Is there a complete gap above band 4 of a tetragonal lattice with space group P4/nmm?

An atom in the infinite continuum has H = −∇² + V with

V = −0.4 cos z + 0.1 (sin x sin 2z + sin y sin 2z).

The coordinates are the phases bᵢ·r of the cell's reciprocal basis, so ∇² = ∂x² + ∂y² + 0.25∂z², with energies in units of ħ²b₁²/2m. Reciprocal vectors G = (h, j, l) have integer entries, and |G|² = h² + j² + 0.25l². Bound Δ = min E₅(k) − max E₄(k), over the whole Brillouin zone of the primitive cell.

Bounds are rounded outwards (lower ones down, upper ones up), and squared distances are rounded up. Percentages and bounds on Δ come from the printed numbers, unless marked “before rounding” or “by slope”.

Term by term V ≥ −(0.4×1 + 0.1×2) = −0.6, and subdividing the cell proves V ≥ v = −0.52.

Symmetry and time reversal leave 1/16 of the zone, a polyhedron with corners Γ = (0, 0, 0), Z = (0, 0, 1/2), X = (1/2, 0, 0), R = (1/2, 0, 1/2), M = (1/2, 1/2, 0) and A = (1/2, 1/2, 1/2), where |k|² ≤ 9/16. Plane waves up to a cutoff give upper bounds. On the rest H(k) ≥ d(G) = (|G| − |k|max)² − 0.52. If every d exceeds 0.9, subtracting Σ V|G⟩⟨G|V/(d − 0.9) over them (Schur) gives a lower matrix, whose levels below 0.9 are lower bounds at every k. Where a coarse search puts the edges, the two matrices give:

G² up to | waves | least d | E₄ at Γ | E₅ at (1/4, 1/4, 0)
2.25 | 39 | (√3 − 0.750)² − 0.52 ≈ 0.4 | ≤ 0.795, no lower bound | ≤ 0.511, no lower bound
4 | 61 | (√4.25 − 0.750)² − 0.52 ≈ 1.2 | [0.7874, 0.7931] | [0.50949, 0.50987]
6.25 | 151 | (√7.25 − 0.750)² − 0.52 ≈ 3.3 | [0.792403, 0.792413] | [0.509802, 0.509805]

With 151 waves, the symmetry points and corners show that Δ ≤ 0.637 − 0.792 = −0.155:

k | levels for V = 0 | lower bands, roughly | E₄ | E₅
Γ | 0, 1/4 (×2), 1 (×6) | −0.20, 0.19, 0.39 | [0.792, 0.793] | [0.803, 0.804]
Z | 1/16 (×2), 9/16 (×2), 17/16 (×8) | −0.19, 0.15, 0.57 | [0.615, 0.616] | [0.806, 0.807]
X | 1/4 (×2), 1/2 (×4) | 0.05, 0.05, 0.45 | [0.445, 0.446] | [0.636, 0.637]
R | 5/16 (×4), 13/16 (×4) | 0.05, 0.05, 0.40 | [0.404, 0.405] | [0.820, 0.821]
M | 1/2 (×4), 3/4 (×8) | 0.30, 0.30, 0.30 | [0.304, 0.305] | [0.696, 0.697]
A | 9/16 (×8) | 0.30, 0.30, 0.31 | [0.306, 0.308] | [0.655, 0.656]

In between, use that H(k) − |k|² is affine in k. Cut the domain into eight cells and freeze the four lowest states of each centre. Their top Ritz value is at least E₄ and convex in k, so the corners prove E₄ ≤ 1.029, as the worst cell keeps the better bound that the same test gave on a larger cell, from which it was cut:

corners (worst 6 cells) | top Ritz value there | bound kept from a larger cell
(1/4, 1/4, 1/4), Z, R, A | 0.441, 0.809, 1.049, 0.657 | 1.029 on Γ, Z, R, A
(1/4, 1/4, 1/4), (1/2, 1/4, 1/4), M, A | 0.905, 0.611, 0.336, 0.349 | –
Γ, X, M, (1/4, 1/4, 1/4) | 0.804, 0.635, 0.880, 0.575 | –
Γ, Z, R, (1/4, 1/4, 1/4) | 0.826, 0.814, 0.844, 0.576 | –
Γ, X, R, (1/4, 1/4, 1/4) | 0.811, 0.634, 0.842, 0.577 | –
(1/4, 1/4, 1/4), X, (1/2, 1/4, 0), (1/2, 1/4, 1/4) | 0.797, 0.466, 0.526, 0.499 | –

For E₅, cut the domain afresh, and in each cell add to the lower matrix a large multiple of the projector on the centre's four lowest states. That has rank four, so the least eigenvalue μ is still at most E₅. For any point c, μ − |k − c|² is concave in k, so its least value at the corners bounds the whole cell. With rounded entries this gives E₅ ≥ 0.279:

corners (worst 6 cells) | μ there | c | squared distance to c | least difference
(1/4, 1/4, 1/4), (1/4, 1/4, 1/2), R, A | 0.569, 0.695, 0.402, 0.303 | (0.5, 0.35, 0.5) | 0.089, 0.073, 0.123, 0.023 | 0.279
Γ, X, M, (1/4, 1/4, 1/4) | 0.794, 0.448, 0.300, 0.434 | (0.5, 0.4, 0) | 0.410, 0.160, 0.010, 0.101 | 0.288
(1/4, 1/4, 1/4), X, M, (1/2, 1/4, 1/4) | 0.567, 0.462, 0.300, 0.483 | (0.5, 0.41, 0) | 0.104, 0.169, 0.009, 0.042 | 0.291
(1/4, 1/4, 1/4), X, R, A | 0.429, 0.586, 0.810, 0.308 | (0.5, 0.47, 0.47) | 0.123, 0.277, 0.222, 0.002 | 0.306
(1/4, 1/4, 1/4), (1/2, 1/4, 1/4), M, A | 0.317, 0.490, 0.668, 0.618 | (1/4, 1/4, 1/4) | 0, 0.063, 0.141, 0.141 | 0.317
Γ, X, R, (1/4, 1/4, 1/4) | 0.795, 0.442, 0.386, 0.430 | (0.41, 0.09, 0.41) | 0.219, 0.059, 0.019, 0.058 | 0.367

Conversely, E₄ ≥ 0.792403 at Γ and E₅ ≤ 0.473231 at about (0.210, 0.210, 0), found by the bisection below, so Δ ≤ −0.319172. The slack is the distance to that, as a share of its size. Now bisect the worst cell repeatedly, each half keeping its parent's bound if that is better. Here the corner values and distances aren't rounded. For comparison, the last column uses only that √(E + 0.52) has slope at most 1 in k, with at least as many cells.

cells | max E₄ ≤ | min E₅ ≥ | Δ ≥ | slack | time | Δ ≥, by slope
3 + 3 | 1.116 | 0.195 | −0.921 | 189% | 90 ms | −1.912
8 + 8 | 1.029 | 0.280 | −0.749 | 135% | 0.3 s | −1.318
40 + 40 | 0.803 | 0.429 | −0.374 | 17% | 1.8 s | −0.758
200 + 200 | 0.794 | 0.463 | −0.331 | 3.7% | 7.3 s | −0.450
800 + 800 | 0.792413 | 0.473225 | −0.319188 | 0.0050% | 23 s | −0.357

So −0.319188 ≤ Δ ≤ −0.319172, and the bands overlap. Before rounding, the cutoff's uncertainty in the two levels behind the upper bound makes up 83% of this interval. Discarding the cells whose bounds rule them out puts the maximum within 0.013 of Γ and the minimum within 0.002 of (0.21, 0.21, 0), up to symmetry, so the overlap is indirect. The symmetry points and corners alone overestimate Δ by at least 0.636 − 0.793 + 0.3191 = 0.1621.

The same proof at other depths gives:

V scaled by | max E₄ | min E₅ | Δ
0.5 | [0.921, 0.923] | [0.500, 0.503] | [−0.423, −0.418]
1 | [0.792403, 0.792413] | [0.473225, 0.473231] | [−0.319188, −0.319172]
1.5 | [0.647, 0.656] | [0.409, 0.416] | [−0.247, −0.231]
2 | [0.562, 0.575] | [0.283, 0.325] | [−0.292, −0.237]